Ground-state phase diagram of the 4-state Potts model on the centred square lattice

The infinite centred square lattice consists of the integer points (x, y), of type A where x + y is even and B where it is odd, with metric R² = x² + y². Each site has one of 4 colours s, and H = Σ J δ(sᵢ, sⱼ), counting each pair once, with couplings labelled by symmetry class.

class | R² | example | pairs per site
1 | 1 | (0,0) to (1,0), A–B | 2
2 | 2 | (0,0) to (1,1), A–A | 1
3 | 4 | (0,0) to (2,0), A–A | 1

Bound the ground-state energy per site, E₀, for all real J₁, J₂ and J₃.

With spatial averages P = ⟨δ(sᵢ, sⱼ)⟩, the energy per site is E = 2J₁P₁ + J₂P₂ + J₃P₃. An inequality that holds in every state of a small cluster can be averaged over all the cluster's symmetry images. That makes it a linear constraint on these moments in any configuration, periodic or not. Below, a, b, c, … are the values on a cluster's sites, in order, and brackets give the classes of their pairs.

On the straight row a (0,0), b (1,0), c (2,0) [ab, bc in class 1; ac in 3], weights 1, −1, 1 give ⟨Σ N²⟩ = 3 − 4P₁ + 2P₃ ≥ 1, or L₁ = 1 − 2P₁ + P₃ ≥ 0. Here N is the total weight of the sites of one colour, and 4 integers with a given sum have the least Σ N² when as equal as possible.
On the right triangle a (0,0), b (1,0), c (1,1) [ab, bc in 1; ac in 2], weights 1, −1, 1 give ⟨Σ N²⟩ = 3 − 4P₁ + 2P₂ ≥ 1, or L₂ = 1 − 2P₁ + P₂ ≥ 0.
On (0,0), (2,0), (1,1) [ac, bc in 2; ab in 3], weights 1, 1, −1 give ⟨Σ N²⟩ = 3 − 4P₂ + 2P₃ ≥ 1, or L₃ = 1 − 2P₂ + P₃ ≥ 0.
On the centred square a (1,−1), b (0,0), c (1,0), d (2,0), e (1,1) [ac, bc, cd, ce in 1; ab, ad, be, de in 2; ae, bd in 3], unit weights give ⟨Σ N²⟩ = 5 + 8P₁ + 8P₂ + 4P₃ ≥ 4+1+1+1, or L₄ = −1 + 4P₁ + 4P₂ + 2P₃ ≥ 0.
On the sites of L₄, weights 1, 1, −1, 1, 1 give ⟨Σ N²⟩ = 5 − 8P₁ + 8P₂ + 4P₃ ≥ 1+1+1, or L₅ = 1 − 4P₁ + 4P₂ + 2P₃ ≥ 0.
On the sites of L₄, weights 1, 1, −2, 1, 1 give ⟨Σ N²⟩ = 8 − 16P₁ + 8P₂ + 4P₃ ≥ 1+1, or L₆ = 3 − 8P₁ + 4P₂ + 2P₃ ≥ 0.

These, with the obvious P₁ ≥ 0, P₂ ≥ 0, P₃ ≥ 0 and 1 − P₃ ≥ 0, enclose a polytope with 12 vertices. As E is linear, its least value at a vertex bounds E₀ from below.

vertex | k with Lₖ = 0 | P₁ | P₂ | P₃ | E
I | 1, 2, 3 | 1 | 1 | 1 | 2J₁ + J₂ + J₃
II | 3 | 0 | 1 | 1 | J₂ + J₃
III | 1, 3 | 1/2 | 1/2 | 0 | (2J₁ + J₂)/2
IV | 2 | 1/2 | 0 | 1 | J₁ + J₃
V | 3 | 0 | 1/2 | 0 | J₂/2
VI | – | 0 | 0 | 1 | J₃
VII | 2, 5, 6 | 1/2 | 0 | 1/2 | (2J₁ + J₃)/2
VIII | 4 | 0 | 0 | 1/2 | J₃/2
IX | 1, 2, 6 | 3/4 | 1/2 | 1/2 | (3J₁ + J₂ + J₃)/2
X | 1, 5, 6 | 1/2 | 1/4 | 0 | (4J₁ + J₂)/4
XI | 4, 5 | 1/4 | 0 | 0 | J₁/2
XII | 4 | 0 | 1/4 | 0 | J₂/4

Periodic structures realize these:
I: colour 1 everywhere.
II: colour 2 on type A and colour 1 on type B.
III: colour 1 where x − y ≡ 0 mod 4; otherwise colour 2 (4-site cell).
IV: colour 1 at (0,0); otherwise colour 2, with periods (2,0), (0,2) (4-site √2×√2 cell).
V: colour 1 where x − y ≡ 0 mod 4; colour 2 for 2; otherwise colour 3 (4-site cell).
VI: colour 1 at (0,0); colour 2 at (1,1); otherwise colour 3, with periods (2,0), (0,2) (4-site √2×√2 cell).
VII: colour 1 where y ≡ 0 mod 3; colour 2 for 2; otherwise colour 3 (6-site cell).
VIII: colour 1 where 3x + y ≡ 0 mod 6; colour 2 for 4; colour 3 for 2; otherwise colour 4 (6-site cell).
IX: colour 1 at (0,0); otherwise colour 2, with periods (2,2), (2,−2) (8-site 2×2 cell).
X: colour 1 at (0,0); colour 2 at (1,3); otherwise colour 3, with periods (2,2), (2,−2) (8-site 2×2 cell).
XI: colour 1 at (0,0), (1,2); colour 2 at (1,0), (1,1); colour 3 at (0,3), (1,3); otherwise colour 4, with periods (2,2), (2,−2) (8-site 2×2 cell).
XII: colour 1 at (0,0); colour 2 at (1,3); colour 3 at (1,1), (0,2); otherwise colour 4, with periods (2,2), (2,−2) (8-site 2×2 cell).

As all 12 are realized, the bound is always exact. A realized vertex is a ground state wherever no adjacent vertex (in brackets) is lower, for example:
VI: J₂ ≥ 0 (II), J₁ ≥ 0 (IV), J₃ ≤ 0 (VIII).
VII: J₃ ≥ 0 (IV), J₁ + J₂ ≥ 0 (IX), J₂ ≥ 2J₃ (X), J₁ + J₃ ≤ 0 (XI).
VIII: J₃ ≥ 0 (VI), J₁ ≥ J₃ (XI), J₂ ≥ 2J₃ (XII).
IX: J₁ + J₂ + J₃ ≥ 0 (I), J₁ + J₂ ≤ 0 (VII), 2J₁ + J₂ + 2J₃ ≤ 0 (X).
X: J₂ ≥ 0 (III), 2J₃ ≥ J₂ (VII), 2J₁ + J₂ + 2J₃ ≥ 0 (IX), 2J₁ + J₂ ≤ 0 (XI).
XI: J₁ + J₃ ≥ 0 (VII), J₃ ≥ J₁ (VIII), 2J₁ + J₂ ≥ 0 (X), J₂ ≥ 2J₁ (XII).
XII: J₂ ≥ 0 (V), 2J₃ ≥ J₂ (VIII), 2J₁ ≥ J₂ (XI).

The last table starts from the box in which each moment has its own range, and admits the Lₖ by cluster size. It counts the region's vertices and those that a structure realizes. The searches whose results were kept took 0.2 s.

inequalities | vertices | realized | relative volume
none | 8 | 3 | 2.06
up to 3 sites | 8 | 6 | 1.03
up to 5 sites | 12 | 12 | 1.00